Order of two Bloch levels at Z in a tetragonal lattice with space group P4̄

A particle in the infinite continuum has H = −∇² + V, with

V = −0.05 C₁ + 0.05 C₂ − 0.05 C₃ − 0.05 C₄
C₁ = cos z
C₂ = cos x cos z + cos y cos z
C₃ = cos x sin z − cos y sin z
C₄ = sin x sin y sin z

The coordinates are the phases bᵢ·r of the cell's reciprocal basis, so ∇² = ∂x² + ∂y² + 0.25∂z², with energies in units of ħ²b₁²/2m. Reciprocal vectors G = (h, j, l) have integer entries, and |G|² = h² + j² + 0.25l².

At Bloch vector k = (0, 0, 1/2), sector A is odd under (x, y, z) → (−y, x, −z). Sector B is even under (−y, x, −z). Bound their lowest levels, E_A and E_B, and Δ = E_B − E_A.

Bounds are rounded outwards (lower ones down, upper ones up), and each term in a sum's upper bound is rounded up. Percentages and bounds on Δ come from the printed numbers.

Term by term V ≥ −(0.05×1 + 0.05×2 + 0.05×2 + 0.05×1) = −0.3, and subdividing the cell proves V ≥ v = −0.151.

Sector A has symmetrized waves of kinetic energy 0.0625, 0.5625, 1.0625, …, of which eight are needed.

function | kinetic energy t | mean square
f₁ = sin(z/2) | 0.0625 | 1/2
f₂ = sin(3z/2) | 0.5625 | 1/2
f₃ = cos x cos(z/2) − cos y cos(z/2) | 1.0625 | 1/2
f₄ = cos x sin(z/2) + cos y sin(z/2) | 1.0625 | 1/2
f₅ = cos x cos(3z/2) − cos y cos(3z/2) | 1.5625 | 1/2
f₆ = cos x sin(3z/2) + cos y sin(3z/2) | 1.5625 | 1/2
f₇ = sin x sin y cos(z/2) | 2.0625 | 1/8
f₈ = sin x sin y cos(3z/2) | 2.5625 | 1/8

C₁f₁ = −(1/2) f₁ + (1/2) f₂
C₂f₁ = −(1/2) f₄ + (1/2) f₆
C₃f₁ = (1/2) f₃ − (1/2) f₅
C₄f₁ = (1/2) f₇ − (1/2) f₈
Vf₁ = 0.025 f₁ − 0.025 f₂ − 0.025 f₃ − 0.025 f₄ + 0.025 f₅ + 0.025 f₆ − 0.025 f₇ + 0.025 f₈

So f₁ has energy θ = 0.0625 + 0.025 = 0.0875, and squared couplings (after normalization) w₂ = 0.025² = 0.000625, w₃ = 0.025² = 0.000625, w₄ = 0.025² = 0.000625, w₅ = 0.025² = 0.000625, w₆ = 0.025² = 0.000625, w₇ = 0.025²/4 = 1/6400 and w₈ = 0.025²/4 = 1/6400. Orthogonal to f₁, H ≥ t + v ≥ 0.5625 − 0.151 = 0.4115. By the Schur complement, any E below 0.4115 with Σ w/(t + v − E) ≤ θ − E is a lower bound. At E = 0.0829 the sum is 0.000625/0.3286 + 0.00125/0.8286 + 0.00125/1.3286 + (1/6400)/1.8286 + (1/6400)/2.3286 ≤ 0.00191 + 0.00151 + 0.00095 + 0.00009 + 0.00007 = 0.00453, and θ − E = 0.0046, so E_A ≥ 0.0829. Temple's inequality, with variance Σw = 0.0034375 and the second level at least 0.4115, gives 0.0875 − 0.0034375/0.324 ≥ 0.0768. V averages 0 in f₂, so f₁ + u f₂ has energy (0.0875 − 0.05 u + 0.5625 u²)/(1 + u²), and u = 0.052 gives E_A ≤ 0.0862.

Sector B starts at t = 0.0625, 0.5625, 1.0625, …, of which eight are needed.

function | t | mean square
g₁ = cos(z/2) | 0.0625 | 1/2
g₂ = cos(3z/2) | 0.5625 | 1/2
g₃ = cos x cos(z/2) + cos y cos(z/2) | 1.0625 | 1/2
g₄ = cos x sin(z/2) − cos y sin(z/2) | 1.0625 | 1/2
g₅ = cos x cos(3z/2) + cos y cos(3z/2) | 1.5625 | 1/2
g₆ = cos x sin(3z/2) − cos y sin(3z/2) | 1.5625 | 1/2
g₇ = sin x sin y sin(z/2) | 2.0625 | 1/8
g₈ = sin x sin y sin(3z/2) | 2.5625 | 1/8

C₁g₁ = (1/2) g₁ + (1/2) g₂
C₂g₁ = (1/2) g₃ + (1/2) g₅
C₃g₁ = (1/2) g₄ + (1/2) g₆
C₄g₁ = (1/2) g₇ + (1/2) g₈
Vg₁ = −0.025 g₁ − 0.025 g₂ + 0.025 g₃ − 0.025 g₄ + 0.025 g₅ − 0.025 g₆ − 0.025 g₇ − 0.025 g₈

Here θ = 0.0625 − 0.025 = 0.0375, and w₂ = 0.025² = 0.000625, w₃ = 0.025² = 0.000625, w₄ = 0.025² = 0.000625, w₅ = 0.025² = 0.000625, w₆ = 0.025² = 0.000625, w₇ = 0.025²/4 = 1/6400 and w₈ = 0.025²/4 = 1/6400. E must stay below 0.5625 − 0.151 = 0.4115. At E = 0.0333 the sum is 0.000625/0.3782 + 0.00125/0.8782 + 0.00125/1.3782 + (1/6400)/1.8782 + (1/6400)/2.3782 ≤ 0.00166 + 0.00143 + 0.00091 + 0.00009 + 0.00007 = 0.00416, and θ − E = 0.0042, so E_B ≥ 0.0333. Temple's inequality, with variance Σw = 0.0034375, gives 0.0375 − 0.0034375/0.374 ≥ 0.0283. V averages 0 in g₂, so g₁ + u g₂ has energy (0.0375 − 0.05 u + 0.5625 u²)/(1 + u²), and u = 0.048 gives E_B ≤ 0.0364.

So far −0.0529 ≤ Δ ≤ −0.0465, which already puts B lower. Now let P project on a sector's n functions of least kinetic energy, listed above or not. Ritz's upper bound ignores the rest. Schur's lower bound keeps the couplings to them, but lowers V to −0.151 among them. Aronszajn's lowers W = V + 0.151 ≥ 0 to WP(PWP)⁻¹PW, and also bounds the second level, which Temple's inequality needs.

sector | n | Ritz (upper) | Schur | Aronszajn | Temple | (upper − best lower)/splitting | time
A | 1 | 0.0875 | 0.0829 | 0.0831 | 0.0770 | 8.8% | 5 ms
A | 4 | 0.0850 | 0.0838 | 0.0838 | 0.0817 | 2.4% | 5 ms
A | 9 | 0.084016 | 0.083946 | 0.083946 | 0.083675 | 0.14% | 5 ms
A | 20 | 0.08395111 | 0.08395084 | 0.08395084 | 0.08394841 | 0.00054% | 6 ms
B | 1 | 0.0375 | 0.0333 | 0.0334 | 0.0284 | 8.2% | 5 ms
B | 4 | 0.0351 | 0.0339 | 0.0340 | 0.0320 | 2.2% | 5 ms
B | 9 | 0.034167 | 0.034096 | 0.034096 | 0.033845 | 0.14% | 5 ms
B | 20 | 0.03410062 | 0.03410036 | 0.03410036 | 0.03409832 | 0.00052% | 6 ms

Hence −0.04985075 ≤ Δ ≤ −0.04985022, and B is lower. Among all the levels at this k (uncertified), E_A is band 2 and E_B is band 1.

First-order perturbation theory gives Δ = −0.05. Second order gives 0.0875 − 0.000625/0.5 − 0.00125/1 − 0.00125/1.5 − (1/6400)/2 − (1/6400)/2.5 ≈ 0.084026 for A, which is provably too high, by about 0.15% of |Δ|. For B it gives 0.0375 − 0.000625/0.5 − 0.00125/1 − 0.00125/1.5 − (1/6400)/2 − (1/6400)/2.5 ≈ 0.034026, which is provably too low, by about 0.15% of |Δ|.

Against E_A ≈ 0.08395085 (from a more precise calculation), at n = 9 the Ritz value, 0.08401568, is 0.00006483 too high and the Schur bound, 0.08394671, is 0.00000414 too low. The omitted part of the state has mean kinetic energy 2.6 and mean potential −0.002 (uncertified), where the bound assumes −0.151. Giving every omitted function the least of their kinetic energies, 2.5625, makes the Schur bound 0.08394617, which multiplies its error by 1.1. Using the floor −0.3 instead makes the Schur bound 0.08394201, which multiplies its error by 2.1.